The one-dimensional soft-Coulomb model of [He–H–H–H–He]³⁺

Four electrons on a continuous line repel by w(r) = 1/√(r² + 1), in atomic units. Fixed nuclei of charges 2, 1, 1, 1 and 2 at x = −6, −2, −0.5, 3.5 and 6 attract each with v(x) = −2/√((x + 6)² + 1) − 1/√((x + 2)² + 1) − 1/√((x + 0.5)² + 1) − 1/√((x − 3.5)² + 1) − 2/√((x − 6)² + 1). E is the lowest singlet, and E′ the second singlet. Nuclear repulsion is not included.

Bounds, including those on v, orbital energies and Onsager's cost, are rounded outwards (lower ones down, upper ones up). Gaps and the percentage recovered come from the printed numbers.

Cutting the line at ±13 with Neumann conditions can only lower E, and v ≥ −0.634 outside. With one, two, three or four electrons out there, their repulsion dropped and the rest bounded as below, the energy is at least −6.389 − 0.634 = −7.023, −4.536 − 2 × 0.634 = −5.804, −2.392 − 3 × 0.634 = −4.294 or −4 × 0.634 = −2.536. So a lower bound for |x| < 13 holds on the whole line, up to −7.023.

At the nuclei, v(−6) = −2 − 1/√17 − 1/√31.25 − 1/√91.25 − 2/√145 = −2.692, v(−2) = −2/√17 − 1 − 1/√3.25 − 1/√31.25 − 2/√65 = −2.467, v(−0.5) = −2/√31.25 − 1/√3.25 − 1 − 1/√17 − 2/√43.25 = −2.459, v(3.5) = −2/√91.25 − 1/√31.25 − 1/√17 − 1 − 2/√7.25 = −2.374 and v(6) = −2/√145 − 1/√65 − 1/√43.25 − 1/√7.25 − 2 = −2.814. Inside the cuts, orbitals 1 to 5 have energies of at least −2.392, −2.276, −2.197, −1.972, −1.788. Dropping w gives E ≥ −2 × 2.392 − 2 × 2.276 = −9.336.

Onsager: w is positive definite, so the four electrons with countercharges 0.9, 0.6, 0.4, 0.6 and 1 at −6, −2, −0.5, 3.5 and 6 have energy ≥ 0, self-terms included. In place of their repulsion, v becomes −1.1/√((x + 6)² + 1) − 0.4/√((x + 2)² + 1) − 0.6/√((x + 0.5)² + 1) − 0.4/√((x − 3.5)² + 1) − 1/√((x − 6)² + 1), at a cost of ½(4 + 0.9² + 0.6² + 0.4² + 0.6² + 1²)w(0) + 0.24w(1.5) + 0.6w(2.5) + 0.78w(4) + 0.72w(5.5) + 0.4w(6.5) + 0.6w(8) + 0.54w(9.5) + 0.9w(12) ≤ 4.286. The new levels inside the cuts give E ≥ −2 × 1.129 − 2 × 1.105 − 4.286 = −8.754, recovering 40% of w's effect (about 1.47).

A preliminary trial state gives E ≤ −7.86. Bazley's inequality w ≥ P[P(w + c)⁻¹P]⁻¹P − c holds for any projection P and shift c > 0. If P keeps the orbital products with energy under the cutoff −7.86 + 6c, all others stay at or above −7.86, and a finite matrix gives the bound. Projected singly, the pairs in the orbitals (1,1,2,2), even or odd under exchange, would trade means for harmonic means:
pair | number | ⟨w⟩ | 1/⟨1/(w + 0.05)⟩ − 0.05
(1,1) even | 1 | 0.701 | 0.618
(1,2) odd | 3 | 0.149 − 0.003 ≈ 0.146 | 0.137
(1,2) even | 1 | 0.149 + 0.003 ≈ 0.152 | 0.138
(2,2) even | 1 | 0.568 | 0.430
First order is about −9.336 + 0.701 + 3 × 0.146 + 0.152 + 0.568 ≈ −7.477. The cutoff −7.56 keeps 166 singlets and gives −7.876. The best trial state's main configurations in the first eight orbitals have these uncertified weights.
orbitals | energy | in that matrix's lowest state | in the best trial state
(1,1,2,3) | −2 × 2.392 − 2.276 − 2.197 = −9.257 | 0.4350 | 0.4292
(1,1,2,2) | −2 × 2.392 − 2 × 2.276 = −9.336 | 0.3364 | 0.3313
(1,1,3,3) | −2 × 2.392 − 2 × 2.197 = −9.178 | 0.1624 | 0.1603
(2,3,4,4) | −2.276 − 2.197 − 2 × 1.972 = −8.417 | 0.0078 | 0.0094
(1,1,2,5) | −2 × 2.392 − 2.276 − 1.788 = −8.848 | 0.0095 | 0.0092
(2,2,4,4) | −2 × 2.276 − 2 × 1.972 = −8.496 | 0.0055 | 0.0067
(1,2,3,4) | −2.392 − 2.276 − 2.197 − 1.972 = −8.837 | 0.0037 | 0.0053
all others | – | 0.0397 | 0.0486

Rayleigh–Ritz with walls at ±13 gives upper bounds, and gaps are relative to w's effect, 1.47.
c | cutoff | Neumann states | lower | upper | gap | time
0.05 | −7.56 | 166 | −7.876 | −7.864 | 0.82% | 0.25 s
0.15 | −6.96 | 399 | −7.8714 | −7.8666 | 0.33% | 0.50 s
0.3 | −6.06 | 1109 | −7.8692 | −7.8673 | 0.13% | 2.0 s
With fewer states, Neumann cuts at ±8 give −7.933 inside and −7.898 outside, and walls there give −7.809. Neumann cuts at ±10 give −7.872 inside and −7.329 outside, and walls there give −7.866. Altogether −7.8692 ≤ E ≤ −7.8673.

The same method encloses the other state.
state | bound without w (inside the cuts) | main orbitals and weight | lower | upper | minus E
second singlet | −9.257 | (1,2,3,4), 46% | −7.6711 | −7.6698 | [0.1962, 0.1994]

Moving the five nuclei gives:
spacings | nuclear repulsion | that plus E | E′ − E
3, 0.5, 3, 1.5 | 5.4030 | [−3.9068, −3.9043] | [0.2608, 0.2677]
3.5, 1, 3.5, 2 | 4.3845 | [−4.1061, −4.1023] | [0.2152, 0.2224]
4, 1.5, 4, 2.5 | 3.65548 | [−4.2138, −4.2118] | [0.1962, 0.1994]
4.5, 2, 4.5, 3 | 3.1264 | [−4.2556, −4.2510] | [0.1542, 0.1611]
5.5, 3, 5.5, 4 | 2.4217 | [−4.2484, −4.2406] | [0.0841, 0.0936]
So along this path the total has a local minimum between (4, 1.5, 4, 2.5) and (5.5, 3, 5.5, 4).